Completing the square for H₅⁴⁺ as a piece of the diamond lattice

Nuclei 1–5, each of charge 1, are fixed at (0,0,0), (1,1,1), (2,2,0), (3,3,1) and (4,4,0), in units of 1.2/√3. An electron in ℝ³, at distances r₁, …, r₅ from them, has H = −½Δ − 1/r₁ − … − 1/r₅ in atomic units. We bound its ground energy E from below by an inequality that holds point by point.

Bounds are rounded outwards (lower ones down, upper ones up), and the proved floor on W also leaves a small margin. Gaps, and the percentages of them closed, come from the printed numbers.

For any real vector field F, ‖∇ψ + Fψ‖² ≥ 0 shows that E is at least the infimum of W = V + ½div F − ½|F|², V being H's potential. With unit vectors uᵢ pointing away from the nuclei, div uᵢ = 2/rᵢ. So F = u₁ + u₂ + u₃ + u₄ + u₅ cancels V exactly, but reaches |F| = 5 far away and proves only E ≥ −12.5.

The point group C₂v makes the sites within {1,5} and {2,4} equivalent. The distances are
site | to 1 | to 2 | to 3 | to 4 | to 5
1 | 0 | 1.2 | 1.96 | 3.02 | 3.92
2 | 1.2 | 0 | 1.2 | 1.96 | 3.02
3 | 1.96 | 1.2 | 0 | 1.2 | 1.96

Keep those cusps but let F = Σ fᵢuᵢ weaken with tᵢ = rᵢ/(rᵢ + 1.5). Then V + ½div F = Σ [(fᵢ − Zᵢ)/rᵢ + ½uᵢ·∇fᵢ], Zᵢ being the charges. Tuning the coefficients, and then searching among round ones nearby, gives
f₁ = 1 − 2t₁ − 3t₁² + 0.5t₁t₂ + 0.5t₁t₃ + 0.5t₁t₅,
f₂ = 1 − 2t₂ − 2t₂² + t₂t₁ + 1.5t₂t₃ + 0.5t₂t₄ + t₂t₅,
f₃ = 1 − 1.5t₃ + t₃(t₁+t₅) + 2t₃(t₂+t₄),
and the others by symmetry. Far away every t is 1, so Σ fᵢ = 2×(−2.5) + 2×1 + 5.5 = 2.5 and W = −3.125. At some nearer points, in floating point, with W from the two rounded columns before it:
point | all tᵢ | all fᵢ | V + ½div F | ½F² | W
centroid | 0.57 0.42 0.16 0.42 0.57 | −0.78 0.48 1.20 0.48 −0.78 | −2.954 | 0.184 | −3.138
midway 1–2 | 0.29 0.29 0.50 0.62 0.70 | 0.40 0.85 1.65 0.15 −1.36 | −2.619 | 0.300 | −2.919
midway 2–3 | 0.50 0.29 0.29 0.50 0.62 | −0.46 0.78 1.34 0.34 −1.01 | −2.902 | 0.030 | −2.932
midway 1–3 | 0.40 0.32 0.40 0.58 0.66 | 0.01 0.78 1.53 0.21 −1.19 | −2.670 | 0.508 | −3.178
midway 2–4 | 0.58 0.40 0.32 0.40 0.58 | −0.80 0.62 1.39 0.62 −0.80 | −2.701 | 0.370 | −3.071
At a nucleus W stays finite, but can depend on the direction of approach: −2.87 ± 0.19 at 1, −3.02 ± 0.17 at 2 and −3.25 ± 0.11 at 3. The lowest value that a search finds is −3.379, at the distances 3.2, 2.1, 1.4, 0.58, 1.2 from the nuclei. Points prove nothing between them, so interval arithmetic covers space, up to symmetry, with about 70000 boxes, and proves W ≥ −3.39 in all of them and beyond. Hence E ≥ −3.39.

W is concave in the coefficients, so tuning them is a convex problem. The proved floors below come from unrounded coefficients, tuned with a penalty on their size and a margin far away to spare boxes; the last column is the optimum without those, on sample points and uncertified. If ten million boxes give no proof, the penalty is raised, and the table counts only the last try. Gaps are measured from the top of −3.1842 ≤ E ≤ −3.1812, which 14 Sturmian shells give in 1.5 s.
terms in fᵢ | coefficients | E ≥ | gap/(−E) | boxes | time | optimum
tᵢ | 3 | −4.54 | 43% | 6000 | 0.8 s | −4.52
up to tᵢ² | 6 | −3.99 | 25% | 10000 | 0.4 s | −3.97
up to tᵢ⁴ | 12 | −3.67 | 15% | 80000 | 0.8 s | −3.59
up to tᵢ², tᵢtⱼ | 16 | −3.271 | 2.8% | 800000 | 4.9 s | −3.266
up to tᵢ³, tᵢtⱼ | 19 | −3.239 | 1.8% | 2000000 | 8.8 s | −3.237
up to tᵢ⁴, tᵢtⱼ, tᵢ²tⱼ, tᵢtⱼ² | 42 | −3.209 | 0.87% | 9000000 | 51 s | −3.196

From the optimum −3.97, two more powers of tᵢ close 48% of the gap, and the products tᵢtⱼ instead close 89%. Leaving out one product and its symmetric partners lowers the optimum −3.266 to −3.344 for t₂t₃ (1.2 apart), −3.316 for t₂t₄ (1.96 apart), −3.305 for t₁t₄ (3.02 apart) and −3.285 for t₁t₂ (1.2 apart), but widens the fourth row's optimal gap by under a fifth for t₁t₃ (1.96 apart) or t₁t₅ (3.92 apart).